Slowest relaxation of a stirred mixture of 4 species

N particles react by
A + C ⇌ A + D, k = 1 forward, 1 back
A + D ⇌ 2B, k = 9 forward, 2 back
B + C ⇌ B + D, k = 1 forward, 1 back
2C ⇌ C + D, k = 1 forward, 1 back
C + D ⇌ 2D, k = 1 forward, 1 back
at rates k·nn′/N, or k·n(n − 1)/N for like reactants. Bound the master equation's least nonzero decay rate Δ, over all compositions, as N → ∞.

All bounds are rounded outwards (lower ones down, upper ones up). The percentage width comes from the printed bounds.

Write dp/dt = −Hp/N. Detailed balance holds at A:B:C:D = 2:3:1:1, so H is similar to a sum of positive terms hᵢⱼ, one for each pair of particles. It conserves n(B) + 2n(C) + 2n(D). Two particles: H = [[1,−1,0], [−1,10,−4], [0,−9,4]] on AC,AD,BB; H = [[1,−1], [−1,1]] on BC,BD; H = [[2,−1,0], [−2,2,−2], [0,−1,2]] on CC,CD,DD; and H = 0 on any other pair. So a pair term has norm at most 13.765.

Upper bounds. The fractions obey a′ = −9ad + 2b², b′ = 18ad − 4b², c′ = −ac + ad − bc + bd − c² + d², d′ = ac − 10ad + 2b² + bc − bd + c² − d². Near an equilibrium, linear observables are eigenfunctions up to an error of order 1/√N, so each nonzero eigenvalue x of the linearized dynamics is at least Δ. Among the species present, its matrix is minus the Jacobian. For absent species it is instead minus the rate matrix of one such particle in that background, which counts as lost when a reaction leaves two of them. A search for equilibria with low x gave these examples. By composition A:B:C:D,
1:0:0:0 has [[0,0,0,0], [0,0,0,0], [0,0,1,−1], [0,0,−1,10]], x²(x² − 11x + 9) = 0, so Δ ≤ (11 − √85)/2 ≤ 0.890228.
0:0:1:1 has [[9,0,0,0], [0,0,0,0], [0,0,2,−2], [0,0,−2,2]]/2, x²(x − 2)(2x − 9) = 0, so Δ ≤ 2.
72:18:1:1 has [[9,−72,0,648], [−18,144,0,−1296], [0,0,92,−92], [9,−72,−92,740]]/92, x²(92x² − 985x + 954) = 0, so Δ ≤ 1.077.
2:3:1:1 has [[9,−12,0,18], [−18,24,0,−36], [0,0,7,−7], [9,−12,−7,25]]/7, x²(7x² − 65x + 84) = 0, so Δ ≤ (65 − √1873)/14 ≤ 1.552.
1:3:2:2 has [[18,−12,0,9], [−36,24,0,−18], [0,0,8,−8], [18,−12,−8,17]]/8, x²(8x² − 67x + 93) = 0, so Δ ≤ (67 − √1513)/16 ≤ 1.757.

Lower bounds. H² sums products of pair terms that coincide (≥ 0), share one particle (T) or are disjoint (R ≥ 0). If T + tR ≥ κH for n particles and some fixed t, averaging over the n-subsets of N particles gives T + tR(n − 3)/(N − 3) ≥ κH(N − 2)/(n − 2). For large N the left side is at most H², so Δ ≥ κ/(n − 2). For n = 3, κ is the least generalized eigenvalue away from the zero mode. On the classes of connected states on which H acts:
AAC,AAD,ABB: H = [[2,−2,0], [−2,20,−4], [0,−18,4]], T = [[4,−22,4], [−22,202,−40], [18,−180,36]], κ² − 11κ + 9 = 0, κ = (11 − √85)/2
ABC,ABD,BBB: H = [[2,−2,0], [−2,11,−12], [0,−9,12]], T = [[4,−13,12], [−13,94,−108], [9,−81,96]], 2κ² − 20κ + 23 = 0, κ = (10 − 3√6)/2
ACC,ACD,ADD,BBC,BBD: H = [[4,−2,0,0,0], [−4,13,−4,−4,0], [0,−2,22,0,−4], [0,−9,0,6,−2], [0,0,−18,−2,6]], T = [[14,−19,6,4,0], [−38,74,−110,−20,20], [6,−55,284,16,−56], [18,−45,72,20,−20], [0,45,−252,−20,56]], 34κ⁴ − 741κ³ + 4248κ² − 7271κ + 1962 = 0, κ = 0.3298
BCC,BCD,BDD: H = [[4,−2,0], [−4,4,−4], [0,−2,4]], T = [[14,−10,6], [−20,20,−20], [6,−10,14]], (κ − 2)(κ − 5) = 0, κ = 2
CCC,CCD,CDD,DDD: H = [[6,−2,0,0], [−6,6,−4,0], [0,−4,6,−6], [0,0,−2,6]], T = [[30,−16,6,0], [−48,42,−32,18], [18,−32,42,−48], [0,6,−16,30]], (κ − 2)(κ − 5)(κ − 8) = 0, κ = 2
So Δ ≥ 0.329.
For n = 4, t = 1, κ is the least generalized eigenvalue away from the zero mode. On the worst classes of connected states on which H acts:
AAAC,AAAD,AABB: H = [[3,−3,0], [−3,30,−4], [0,−27,4]], T + R = [[12,−66,8], [−66,606,−80], [54,−540,72]], κ² − 22κ + 36 = 0, κ = 11 − √85
AABC,AABD,ABBB: H = [[3,−3,0], [−3,21,−12], [0,−18,12]], T + R = [[12,−48,24], [−48,390,−228], [36,−342,204]], κ² − 21κ + 44 = 0, κ = (21 − √265)/2
AACC,AACD,AADD,ABBC,ABBD,BBBB: H = [[6,−3,0,0,0,0], [−6,24,−6,−4,0,0], [0,−3,42,0,−4,0], [0,−18,0,7,−3,0], [0,0,−36,−3,16,−24], [0,0,0,0,−9,24]], T + R = [[40,−64,16,8,0,0], [−128,398,−344,−68,32,0], [16,−172,1372,24,−176,96], [72,−306,216,72,−54,48], [0,144,−1584,−54,432,−624], [0,0,324,18,−234,480]], 42κ⁵ − 3218κ⁴ + 83625κ³ − 893872κ² + 3644724κ − 4658256 = 0, κ = 2.411
ABCC,ABCD,ABDD,BBBC,BBBD: H = [[6,−3,0,0,0], [−6,15,−6,−12,0], [0,−3,24,0,−12], [0,−9,0,15,−3], [0,0,−18,−3,15]], T + R = [[40,−46,16,24,0], [−92,218,−200,−192,96], [16,−100,526,72,−300], [36,−144,108,180,−84], [0,72,−450,−84,288]], 27κ⁴ − 1248κ³ + 18118κ² − 96828κ + 156368 = 0, κ = 2.872
ACCC,ACCD,ACDD,ADDD,BBCC,BBCD,BBDD: H = [[9,−3,0,0,0,0,0], [−9,18,−6,0,−4,0,0], [0,−6,27,−9,0,−4,0], [0,0,−3,36,0,0,−4], [0,−9,0,0,10,−3,0], [0,0,−18,0,−6,10,−6], [0,0,0,−27,0,−3,10]], T + R = [[84,−62,16,0,8,0,0], [−186,260,−232,48,−56,32,0], [48,−232,566,−510,48,−92,56], [0,16,−170,1002,0,24,−128], [54,−126,108,0,88,−52,16], [0,144,−414,324,−104,140,−104], [0,0,126,−864,16,−52,160]], κ = 2.142
So Δ ≥ 0.890227.

Lower bounds on Δ as n grows. Knabe's version uses only the n-particle gap ε and the pair term's norm, and the other columns are κ/(n − 2):
n | largest matrix | gap ε of H ≥ | Knabe (ε − 13.765)/(n − 2) | t = 0 | t = 1 | t = 100 | seconds
3 | 5 | 2.183 | none | 0.329 | 0.329 | 0.329 | 0.04
4 | 7 | 3.097 | none | 0.750 | 0.890227 | 0.890227 | 0.05
5 | 9 | 4 | none | 0.890227 | 0.890227 | 0.890227 | 0.06
7 | 15 | 5.793 | none | 0.890227 | 0.890227 | 0.890227 | 0.1
10 | 26 | 8.473 | none | 0.890227 | 0.890227 | 0.890227 | 0.2
15 | 51 | 12.93 | none | 0.890227 | 0.890227 | 0.890227 | 0.4
25 | 126 | 21.83 | 0.350 | 0.890227 | 0.890227 | 0.890227 | 1

So 0.890227 ≤ Δ ≤ 0.890228, a width of under 0.001% of the upper bound. A worst state (uncertified) at n = 25, t = 100 has mean composition 96:<1:4:≈0%, against 100:0:0:0% for the best equilibrium above.